One biased qubit and two modes with anisotropic and transverse coupling

With Pauli matrices X, Y, Z and untruncated oscillators a and b, in units of a's quantum,
H = 0.1X + 0.5Z + a†a + b†b + [(0.5X + 0.25iY)a† + h.c.] + 0.6X(b + b†).
Bound the ground energy E from below, by sums of squares and by constraints on the ground state's moments.

Bounds are rounded outwards (lower ones down, upper ones up). Gaps and percentages come from the printed numbers, unless stated otherwise.

H is real. A Ritz state with up to 10 quanta gives E ≤ −0.97196885, which is S ≈ 0.462 below the uncoupled level at −0.510. Dropping the squares A†A with A = 0.5X + 0.25iY + a and A†A with A = 0.6X + b leaves −0.6725 + 0.1X + 0.75Z, so E ≥ −1.4292, a gap of 0.99 S.

Any other squares A†A may be dropped too, if what remains acts on the qubit alone. Letting A combine a, a†, b, b† and qubit operators of the same symmetry gives −1.0582, closing 81% of that gap. Further terms in A, the best pair first, with the runners-up in brackets:
Za and Za†: −1.0019, 93% closed (in their place, the pair with Zb would reach about −1.0116 and that with Xb −1.0573).
Zb and Zb†: −0.9849, 97% closed (in their place, the pair with Xb would reach about −0.9976 and that with iYa −0.9989).
Xb and Xb†: −0.9829, 98% closed (in their place, the pair with iYb would reach about −0.9829 and that with Xa −0.9832).
Xa and Xa†: −0.9801, 98% closed (in their place, the pair with iYb would reach about −0.9811 and that with iYa −0.9827).

Pruned and rounded, such a certificate is H = R + Σ Qᵢⱼvᵢ†vⱼ, with Q positive semidefinite and given by its lower triangle:
v = (X, iY, Z, a, a†, b, b†, Za, Za†),
Q = [0.654; −0.276, 0.219; −0.039, 0.05, 0.021; 0.344, −0.037, 0.017, 0.766; 0.078, −0.059, −0.017, 0.028, 0.02; 0.485, −0.1, 0.032, −0.032, 0.001, 0.942; 0.115, −0.1, −0.032, −0.001, 0.032, 0, 0.058; 0.106, −0.009, −0.023, 0.026, 0.019, 0.045, 0.04, 0.174; −0.122, 0.087, 0.023, −0.019, −0.026, −0.04, −0.045, −0.028, 0.04].
Expanding reproduces H's terms with oscillators, for example:
Xa: 0.344 + 0.078 − 0.009 + 0.087 = 0.5
iYa: −0.106 − 0.122 + 0.037 − 0.059 = −0.25
Xb: 0.485 + 0.115 = 0.6
a†a: 0.766 + 0.02 + 0.174 + 0.04 = 1
b†b: 0.942 + 0.058 = 1
a: −0.023 + 0.023 = 0
Za: 0.017 − 0.017 = 0
iYb: 0.1 − 0.1 = 0
Zb: 0.032 − 0.032 = 0
a²: 0.028 − 0.028 = 0
What remains is R = −1.012, so E ≥ −1.012. This short version closes 91% of the first gap.

Allowing every A that is linear in the oscillators is the same as minimizing ⟨H⟩ over moments of degree 2 with all ⟨A†A⟩ ≥ 0, and gives −0.9801. An eigenstate also has ⟨[H, O]⟩ = 0, which that optimum violates. Of the most violated cases, these four gain most, with shares from unrounded bounds:
[H, Xb] = −0.6 − Xb + iYb − 0.5(Zab − Za†b) has the mean 0.036. Imposed alone, it closes 9.7% of what is left.
[H, Xa] = −0.5 + 0.25Z − Xa + iYa − 0.5(Za² − Za†a) has the mean 0.033. Imposed alone, it closes 6.1% of what is left.
[H, iYb] = −0.6Z + Xb − iYb − 0.2Zb − Zab − Za†b − 1.2(Zb² + Zb†b) has the mean 0.041. Imposed alone, it closes 2.9% of what is left.
[H, iYa] = 0.25 − 0.5Z + Xa − iYa − 0.2Za − Za² − Za†a − 1.2(Zab + Zb†a) has the mean 0.035. Imposed alone, it closes 2.4% of what is left.
A ground state has ⟨O†[H, O]⟩ ≥ 0 as well, since O cannot lower its energy. The cases that limit the fourth moments are
O = a²: ⟨Xa†²a + 0.5iYa†²a + 2a†²a²⟩ ≤ 0.
O = ab: ⟨0.6Xa†b†a + 0.5Xa†b†b + 0.25iYa†b†b + 2a†b†ab⟩ ≤ 0.
O = b²: ⟨1.2Xb†²b + 2b†²b²⟩ ≤ 0.

In the table O runs over the products whose commutator fits the degree, and ⟨Oᵢ†[H, Oⱼ]⟩ is a positive matrix.
constraints | moments | lower bound | gap/S | time
degree 2: squares | 32 | −0.9801 | 0.018 | 10 ms
and [H, O] | 32 | −0.9765 | 0.0098 | 9 ms
and O†[H, O] | 32 | −0.9765 | 0.0098 | 10 ms
degree 4: squares alone | 145 | −0.9801 | 0.018 | 50 ms
and O†[H, O] for O = a², ab, b² | 145 | −0.97214 | 3.7e-4 | 40 ms
and [H, O] | 145 | −0.972062 | 2.0e-4 | 50 ms
and O†[H, O] | 145 | −0.97196892 | 1.5e-7 | 0.1 s
Squares of degree 4 alone gain nothing, as their quartic terms cannot cancel. The solver's residuals are bounded with the ground state's ‖aᵏψ‖ ≤ 0.75ᵏ and ‖bᵏψ‖ ≤ 0.6ᵏ, which follow from taking those powers for O. Maximizing ⟨H⟩ under the last row's constraints gives E ≤ −0.971955 with no trial state.

With ⟨H⟩ held below the Ritz bound, the sixth row encloses these moments of the equal mixture of ground states:
moment | first row's optimum (uncertified) | proved
⟨X⟩ | −0.326 | [−0.354, −0.352]
⟨Z⟩ | −0.602 | [−0.6098, −0.6094]
⟨Xa⟩ | −0.398 | [−0.3796, −0.3794]
⟨iYa⟩ | 0.213 | [0.2118, 0.2120]
⟨Xb⟩ | −0.400 | [−0.3787, −0.3784]
⟨a²⟩ | 0.146 | [0.1367, 0.1369]
⟨a†a⟩ | 0.163 | [0.1484, 0.1487]
⟨b†b⟩ | 0.175 | [0.1591, 0.1595]